Thermal magnetization of the spin-½ XY ferromagnet in a field on the diamond chain at T = 8

The infinite diamond chain has sites A, B and C in each cell (x). The bonds are A–B, A–B(−1), A–C, A–C(−1) and their translates, where a bare letter means cell 0. Each site has Pauli matrices X, Y, Z, and H is the sum of −XᵢXⱼ − YᵢYⱼ over bonds and −3 Zᵢ over sites. Bound ⟨Z₁⟩, where spin 1 is on A, in any equilibrium state at temperature T = 8 that has all of H's symmetries.

Bounds are rounded outwards (lower ones down, upper ones up), unless marked "about". Gaps come from the printed numbers.

In equilibrium no local operator a can lower the free energy, which gives the energy–entropy balance ⟨a†[H,a]⟩/T ≥ ⟨a†a⟩ ln(⟨a†a⟩/⟨aa†⟩). The right side is convex, and so at least its tangent (1 + t)⟨a†a⟩ − c⟨aa†⟩ whenever c ≥ eᵗ.

Number the nearby sites 2 = B, 3 = B(−1), 4 = C, 5 = C(−1), 6 = A(1). Then [H, X₁] = 2iZ₁Y₂ + 2iZ₁Y₃ + 2iZ₁Y₄ + 2iZ₁Y₅ − 6iY₁ and [H, Z₁] = 2iY₁X₂ − 2iX₁Y₂ + 2iY₁X₃ − 2iX₁Y₃ + 2iY₁X₄ − 2iX₁Y₄ + 2iY₁X₅ − 2iX₁Y₅, and so on. Symmetry, with complex conjugation, reduces the averages needed below to m₁ = ⟨Z₁⟩, m₂ = ⟨X₁X₂⟩, m₃ = ⟨Z₁Z₂⟩, m₄ = ⟨X₁X₆⟩, m₅ = ⟨X₂X₃⟩, m₆ = ⟨X₂X₄⟩ and m₇ = ⟨X₂X₅⟩. Each inequality is scaled to whole numbers.

For a lower bound:
a = X₁ + iY₁ has ⟨a†a⟩ = 2 − 2m₁, ⟨aa†⟩ = 2 + 2m₁ and ⟨a†[H,a]⟩ = −12 + 12m₁ + 16m₂, and with t = −1/4, c = 11/14 gives −5 + 16m₁ + 7m₂ ≥ 0.
a = Z₂ + iX₁Y₂ − iY₁X₂ − Z₁ has ⟨a†a⟩ = 4 + 8m₂ − 4m₃, ⟨aa†⟩ = 4 − 8m₂ − 4m₃ and ⟨a†[H,a]⟩ = 16 + 64m₂ − 16m₃ + 8m₄ + 8m₅ + 8m₆ + 8m₇, and with t = 1, c = 11/4 gives 5 − 30m₂ − 5m₃ + m₄ + m₅ + m₆ + m₇ ≥ 0.
Added with weights 9, 2, these make −35 + 144m₁ + 3m₂ − 10m₃ + 2m₄ + 2m₅ + 2m₆ + 2m₇ ≥ 0. As no m exceeds 1 in size, m₁ ≥ 7/72, about 0.097.

For an upper bound:
a = X₁ − iY₁ has ⟨a†a⟩ = 2 + 2m₁, ⟨aa†⟩ = 2 − 2m₁ and ⟨a†[H,a]⟩ = 12 + 12m₁ + 16m₂, and with t = 1, c = 11/4 gives 3 − 8m₁ + 2m₂ ≥ 0.
a = Z₂ + iX₁Y₂ − iY₁X₂ − Z₁ has ⟨a†a⟩ = 4 + 8m₂ − 4m₃, ⟨aa†⟩ = 4 − 8m₂ − 4m₃ and ⟨a†[H,a]⟩ = 16 + 64m₂ − 16m₃ + 8m₄ + 8m₅ + 8m₆ + 8m₇, and with t = 1, c = 11/4 gives 5 − 30m₂ − 5m₃ + m₄ + m₅ + m₆ + m₇ ≥ 0.
Added with weights 15, 1, these make 50 − 120m₁ − 5m₃ + m₄ + m₅ + m₆ + m₇ ≥ 0. As no m exceeds 1 in size, m₁ ≤ 59/120, about 0.492.

Imposing this for every a on k connected sites, at 12 equally spaced t up to ±1.1, with stationarity and positive density matrices on k + 1 sites, is a semidefinite program. Gaps are relative to a 14-site cluster's uncertified 0.34.
k | shapes of k sites | unknown averages | m₁ ≥ | m₁ ≤ | gap | time
1 | 2 | 4 | −0.083 | 0.524 | 179% | 0.2 s
2 | 1 | 24 | 0.265 | 0.399 | 39% | 0.2 s
3 | 4 | 82 | 0.295 | 0.384 | 26% | 6 s

At k = 3, the range is [−1.000, 1.000] without the balance inequalities, [0.295, 0.626] with only the negative t, [0.234, 0.385] with only the positive t, and [0.291, 0.387] with four t up to ±0.9. Leaving out stationarity gives [0.288, 0.390]. At other temperatures, with the t spaced to suit, it is [0.089, 0.097] at T = 32, [0.169, 0.197] at T = 16, [0.429, 0.649] at T = 4 and [0.514, 0.853] at T = 2.